Cutting a 12-site piece of the triangular lattice into fragments: lower bounds in the Hubbard model

The sites, with one orbital each, lie on a triangular grid:

   1   2
 3   4       5
   6   7   8   9
    10  11
  12

The 19 nearest-neighbour bonds are 1–2, 3–4, 6–7–8–9, 10–11, 1–3, 1–4, 2–4, 3–6, 4–6, 4–7, 5–8, 5–9, 6–10, 7–10, 7–11, 8–11 and 10–12. The Hamiltonian is H = −t Σ hᵢⱼ + U Σ nᵢ↑nᵢ↓, where hᵢⱼ = Σσ (c†ᵢσ cⱼσ + h.c.) hops along a bond. Here t = 1 and U = 2, so energies are in units of t.

We bound E₀, the lowest energy of this finite lattice model with 10 electrons, using interacting pieces of at most six sites.

Bounds are rounded outwards (lower ones down, upper ones up, after a tiny safety margin that can shift even round values), unless marked “about”. Gaps and percentages come from the printed numbers.

From above, the best determinant found, which breaks spin symmetry with |n↑ − n↓| up to 0.26, gives −13.743 and a Lanczos vector of spin 0 over 627,264 determinants gives E₀ ≤ −14.445, with a hopping energy of −17.3. For a lower bound, put xᵢ = nᵢ − 1 and qᵢ = xᵢ²/2. Since Σxᵢ = −2, the on-site terms equal 2Σqᵢ − 2, and any multiple μ(Σxᵢ + 2) can be subtracted. If H is cut into pieces, E₀ is at least the sum of their lowest eigenvalues, each taken over all electron numbers N and spins S (Anderson's bound).

Start with the bonds. Each term is shared equally among those of the 19 pieces that contain it. Here μ = −2.4, which leaves a constant of 2.8. Like pieces share a row.

piece | how many | N, S | energy ≥
−h₁₂ + (2/3)q₁ + q₂ + 0.8x₁ + 1.2x₂ | 1 | 2, 0 | −1.653
−h₁₃ + (2/3)(q₁ + q₃) + 0.8(x₁ + x₃) | 1 | 2, 0 | −1.695
−h₁₄ + (2/3)q₁ + 0.4q₄ + 0.8x₁ + 0.48x₄ | 3 | 2, 0 | −1.771
−h₂₄ + q₂ + 0.4q₄ + 1.2x₂ + 0.48x₄ | 1 | 2, 0 | −1.770
−h₃₆ + (2/3)q₃ + 0.5q₆ + 0.8x₃ + 0.6x₆ | 3 | 2, 0 | −1.737
−h₄₆ + 0.4q₄ + 0.5q₆ + 0.48x₄ + 0.6x₆ | 4 | 2, 0 | −1.791
−h₄₇ + 0.4(q₄ + q₇) + 0.48(x₄ + x₇) | 1 | 2, 0 | −1.810
−h₅₈ + q₅ + 0.5q₈ + 1.2x₅ + 0.6x₈ | 2 | 2, 0 | −1.721
−h₅₉ + q₅ + q₉ + 1.2(x₅ + x₉) | 1 | 1, 1/2 | −1.701
−h₆,₁₀ + 0.5(q₆ + q₁₀) + 0.6(x₆ + x₁₀) | 1 | 2, 0 | −1.766
−h₁₀,₁₂ + 0.5q₁₀ + 2q₁₂ + 0.6x₁₀ + 2.4x₁₂ | 1 | 1, 1/2 | −2.005

So E₀ ≥ 2.8 − 1.653 − 1.695 − 3×1.771 − 1.770 − 3×1.737 − 4×1.791 − 1.810 − 2×1.721 − 1.701 − 1.766 − 2.005 = −30.730. The pieces' ground states disagree: ⟨q₁₀⟩ is 0.134 in {10, 12} but 0.223 in {7, 10} (the symmetry-averaged trial state has 0.184). Moving a little of a term to the piece where it contributes the higher energy raises the sum.

The next table tunes the shares, then adds a free-electron piece that spans the whole graph (its minimum is −Σ|one-electron levels|), and then lets overlapping pieces trade terms Sᵢ·Sⱼ, xᵢxⱼ and longer hops that cancel in the sum. Each entry has its own tuned μ. A piece that lies inside a larger one is dropped. A linking piece is a bond that those rings miss, with its neighbours if that makes at most six.

pieces | how many | sites in each | equal | tuned | free piece | trades | gap/hopping energy | seconds
bonds | 19 | 2 | −30.659 | −30.185 | −16.747 | −16.747 | 13% | 1.5
stars (a site and its neighbours) | 5 | 5–6 | −16.617 | −15.267 | −15.152 | −14.854 | 2.4% | 9.9
connected triples | 34 | 3 | −23.363 | −20.350 | −16.254 | −15.867 | 8.2% | 10
connected sets of four | 61 | 4 | −22.160 | −16.534 | −15.633 | −15.380 | 5.4% | 130
fused triangles (joined in pairs where they share a bond) with linking pieces | 7 | 3–5 | −17.941 | −16.723 | −15.477 | −15.388 | 5.5% | 2.5

For the stars, the three steps remove 62%, 5% and 14% of the equal shares' gap. Without the free piece, the tuned bonds and connected triples do worse than simply dropping U, which gives about −18.01.

Here is a whole certificate on the stars, with the shares from the column “free piece” rounded. Here μ = −0.34, which leaves a constant of −1.32. A piece's slack is its mean in the trial state less its bound.

piece | copies | N, S | energy ≥ | slack
−0.9h₁₂ − 0.79h₁₃ − 0.74h₁₄ − 0.8h₂₄ − 0.71h₃₄ − 0.55h₃₆ − 0.56h₄₆ − 0.35h₄₇ − 0.15h₆₇ + 2(q₁ + q₂ + q₄) + 1.92q₃ + 1.55q₆ − 0.08q₇ + 0.34x₁ + 0.32x₂ + 0.41x₃ + 0.27x₄ + 0.28x₆ + 0.06x₇ | 1 | 5, 1/2 | −3.507 | 0.145
−0.02h₃₄ − 0.06h₃₆ − 0.03(h₄₆ + h₆₇) − 0.01(h₄₇ + h₇,₁₀) − 0.04h₆,₁₀ + 0.08q₃ + 0.01(q₄ + q₁₀) + 0.25q₆ + 0.02x₃ + 0.03x₆ + 0.01x₁₀ | 1 | 4, 0 | −0.138 | 0.031
0.01h₄₆ − 0.21h₄₇ − 0.23h₆₇ − 0.04h₆,₁₀ − 0.3h₇₈ − 0.22h₇,₁₀ − 0.48h₇,₁₁ − 0.17h₈,₁₁ − 0.18h₁₀,₁₁ − 0.01q₄ + 0.1q₆ + 1.43q₇ + 0.14q₈ + 0.09q₁₀ + 1.45q₁₁ + 0.04(x₄ + x₈) + 0.05x₆ + 0.31x₇ + 0.2x₁₁ | 1 | 4, 0 | −1.103 | 0.157
−0.74(h₅₈ + h₈₉) − 0.92h₅₉ − 0.25h₇₈ + 0.08h₇,₁₁ − 0.41h₈,₁₁ + 2(q₅ + q₉) + 1.86q₈ + 0.08q₁₁ + 0.42(x₅ + x₉) + 0.05x₇ + 0.26x₈ + 0.14x₁₁ | 1 | 4, 1 | −2.370 | 0.084
−0.19h₆₇ − 0.5h₆,₁₀ − 0.38h₇,₁₀ − 0.23h₇,₁₁ − 0.46h₁₀,₁₁ − 0.84h₁₀,₁₂ + 0.1q₆ + 0.65q₇ + 1.9q₁₀ + 0.47q₁₁ + 2q₁₂ − 0.01x₆ + 0.06x₇ + 0.32x₁₀ + 0.11x₁₁ + 0.26x₁₂ | 1 | 4, 0 | −1.723 | 0.114
−0.1h₁₂ − 0.21h₁₃ − 0.26(h₁₄ + h₅₈ + h₈₉) − 0.2h₂₄ − 0.27h₃₄ − 0.39(h₃₆ + h₇,₁₀) − 0.42(h₄₆ + h₆,₁₀ + h₈,₁₁) − 0.43h₄₇ − 0.08h₅₉ − 0.4h₆₇ − 0.45h₇₈ − 0.37h₇,₁₁ − 0.36h₁₀,₁₁ − 0.16h₁₀,₁₂ + 0.02x₂ − 0.09x₃ + 0.03x₄ − 0.08(x₅ + x₉) − 0.01x₆ − 0.14x₇ + 0.04x₈ + 0.01x₁₀ − 0.11x₁₁ + 0.08x₁₂ | 1 | free | −5.019 | 0.202

So E₀ ≥ −1.32 − 3.507 − 0.138 − 1.103 − 2.370 − 1.723 − 5.019 = −15.180. The slacks add up to 0.733, which is this certificate's gap up to rounding, and 28% of that lies in the free piece. The best entry in the table of all the cuts gives −14.854 ≤ E₀ ≤ −14.445.